Confining the equilibrium size of ¹B₃u in two electrons on four charges 2/3 (60° rhombus)

Two electrons move in the continuum around fixed point charges: X(1), X(2), X(3) and X(4) go round a rhombus of side R, whose angle at X(1) is 60°. In atomic units Ĥ = h₁ + h₂ + 1/r₁₂ + C/R, with h = −∇²/2 − (2/3)/r_X(1) − (2/3)/r_X(2) − (2/3)/r_X(3) − (2/3)/r_X(4). Here C/R is the centres' exact repulsion, so C is 5·(4/9)/1 + (4/9)/1.732 ≈ 2.479. The point group is D2h, with X(1) at (0.87, 0, 0)R, X(2) at (0, 0.50, 0)R, X(3) at (−0.87, 0, 0)R and X(4) at (0, −0.50, 0)R. E(R) is the lowest level in ¹B₃u (transforming like x). Where is its minimum, with the shape held fixed?

Bounds are rounded outwards (lower ones down, upper ones up), C is rounded down in the bound for small R, and each chord's constant term comes from its rounded slope. Gaps and percentages come from the printed numbers, and the gaps are rounded up.

At each size, h is replaced by certified lower bounds on its levels, and 1/r₁₂ by the smaller (Q r₁₂ Q)⁻¹ on a set Q of orbital pairs. That is Bazley's lower bound on E, and it also gives a ρ below the next level. A normalized ψ of K correlated Gaussians gives the upper bound λ, with residual r = (Ĥ − λ)ψ. For a shift c that makes Ĥ + c positive, (Ĥ − E)(Ĥ − ρ)/(Ĥ + c) ≥ 0. This weighted form of Temple's inequality puts E within the gap μ(ρ + c)/(ρ − λ) of λ, for a certified μ ≥ ⟨r|(Ĥ + c)⁻¹|r⟩, rounded up far enough to cover the rounding of λ. An uncertified scan with a small basis locates the well and guides the choice of sizes. At R = 3.7, where ρ = −0.355 and c = 1.761:

K | λ | weighted gap
8 | −0.5266 | 0.00854·1.406/0.1716 ≤ 0.0700
16 | −0.5297 | 0.00189·1.406/0.1747 ≤ 0.0153
32 | −0.53041 | 0.000335·1.406/0.17541 ≤ 0.00269
64 | −0.530528 | 4.62×10⁻⁵·1.406/0.175528 ≤ 0.000371
128 | −0.5305444 | 5.36×10⁻⁶·1.406/0.1755444 ≤ 0.0000430
256 | −0.53054617 | 7.50×10⁻⁷·1.406/0.17554617 ≤ 0.00000601

The well's lowest upper bound is U = −0.53054617, at R = 3.7. Other sizes, each with its own c, can do with fewer Gaussians where they lie well above that:

R | Bazley | ρ | K | λ | weighted gap | best lower bound L | seconds
0.8 | 0.5717 | 0.771 | 8 | 0.595 | 0.0169·4.673/0.176 ≤ 0.449 | 0.5717 | 12
1.9 | −0.4273 | −0.199 | 32 | −0.41171 | 0.000356·2.357/0.21271 ≤ 0.00395 | −0.41566 | 18
3 | −0.5299 | −0.342 | 64 | −0.522474 | 4.68×10⁻⁵·1.542/0.180474 ≤ 0.000400 | −0.522874 | 23
3.45 | −0.5382 | −0.352 | 128 | −0.5297777 | 4.93×10⁻⁶·1.44/0.1777777 ≤ 0.0000400 | −0.5298177 | 42
3.61 | −0.5378 | −0.354 | 256 | −0.53046340 | 7.57×10⁻⁷·1.41/0.17646340 ≤ 0.00000605 | −0.53046945 | 130
3.66 | −0.5379 | −0.354 | 256 | −0.53053346 | 6.55×10⁻⁷·1.399/0.17653346 ≤ 0.00000520 | −0.53053866 | 120
3.7 | −0.5377 | −0.355 | 256 | −0.53054617 | 7.50×10⁻⁷·1.406/0.17554617 ≤ 0.00000601 | −0.53055218 | 120
3.725 | −0.5374 | −0.354 | 256 | −0.53053579 | 6.44×10⁻⁷·1.391/0.17653579 ≤ 0.00000508 | −0.53054087 | 130
3.77 | −0.5371 | −0.355 | 256 | −0.53048333 | 6.56×10⁻⁷·1.398/0.17548333 ≤ 0.00000523 | −0.53048856 | 110
3.9 | −0.5366 | −0.355 | 128 | −0.5301105 | 5.26×10⁻⁶·1.38/0.1751105 ≤ 0.0000415 | −0.5301520 | 42
4.3 | −0.5335 | −0.357 | 64 | −0.527423 | 4.33×10⁻⁵·1.337/0.170423 ≤ 0.000340 | −0.527763 | 20
5.4 | −0.5183 | −0.340 | 64 | −0.514878 | 3.99×10⁻⁵·1.351/0.174878 ≤ 0.000309 | −0.515187 | 20
8.5 | −0.4849 | −0.340 | 8 | −0.4806 | 0.00378·1.459/0.1406 ≤ 0.0393 | −0.4849 | 15
15 | −0.4677 | −0.338 | 8 | −0.4594 | 0.00293·1.567/0.1214 ≤ 0.0379 | −0.4677 | 12
28 | −0.4533 | −0.436 | 8 | −0.4515 | 0.00280·1.566/0.0155 ≤ 0.2829 | −0.4533 | 19
55 | −0.4502 | −0.295 | 8 | −0.4473 | 0.00280·1.75/0.1523 ≤ 0.0322 | −0.4502 | 20

Scaling lengths by R turns R²Ĥ into a kinetic energy plus R times a fixed potential, so R²E is concave and lies above its chords. Between sizes a and b, R²(E − U) is therefore at least its own chord less |U|(R − a)(b − R). Give each size with L > U the reach w = R√((L − U)/|U|), rounded down. By Cauchy–Schwarz, E stays above U between two sizes whose reaches add up to more than the step between them:

R | L − U | w | w + next w, against the step
0.8 | 1.10224617 | 1.15 | 2.034 > 1.1
1.9 | 0.11488617 | 0.884 | 1.244 > 1.1
3 | 0.00767217 | 0.36 | 0.487 > 0.45
3.45 | 0.00072847 | 0.127 | 0.1704 > 0.16
3.61 | 0.00007672 | 0.0434 | 0.0571 > 0.05
3.66 | 0.00000751 | 0.0137 | —
3.7 | −0.00000601 | no reach | —
3.725 | 0.00000530 | 0.0117 | 0.0509 > 0.045
3.77 | 0.00005761 | 0.0392 | 0.1452 > 0.13
3.9 | 0.00039417 | 0.106 | 0.417 > 0.4
4.3 | 0.00278317 | 0.311 | 1.229 > 1.1
5.4 | 0.01535917 | 0.918 | 3.408 > 3.1
8.5 | 0.04564617 | 2.49 | 7.65 > 6.5
15 | 0.06284617 | 5.16 | 15.76 > 13
28 | 0.07724617 | 10.6 | 32 > 27
55 | 0.08034617 | 21.4 | —

For small R, uniting the centres and dropping the electrons' repulsion (1s², charge 8/3) gives E ≥ −64/9 + 2.4788/R, which is at least 1.15 up to R = 0.3. Its reach there is 0.533, and 1.683 > 0.5 joins it to R = 0.8. For large R, the lowest level of h is above −0.2597 at R = 55 and never falls on stretching (Lieb and Simon), so from there on E ≥ −0.5194 > U. Over all R, then, E is lowest between R = 3.66 and 3.725 (±0.88%). The chords there, rounded down to R²E ≥ 7.20149016 − 3.90939176R and 7.28910931 − 3.93307261R, keep E above −0.5305619 and −0.5305539, so that minimum is in [−0.5305619, −0.53054617]. The minimum is between 0.08610172 and 0.0861175 below separated centres with one 1s electron on a charge 2/3 and one 1s electron on another charge 2/3 (−2/9 − 2/9 = −4/9), a depth known to ±0.0092%. Other ways of breaking up, or of changing shape, may lie lower. Bazley's bounds alone first exceed U at R = 3 and 5.4, going outwards.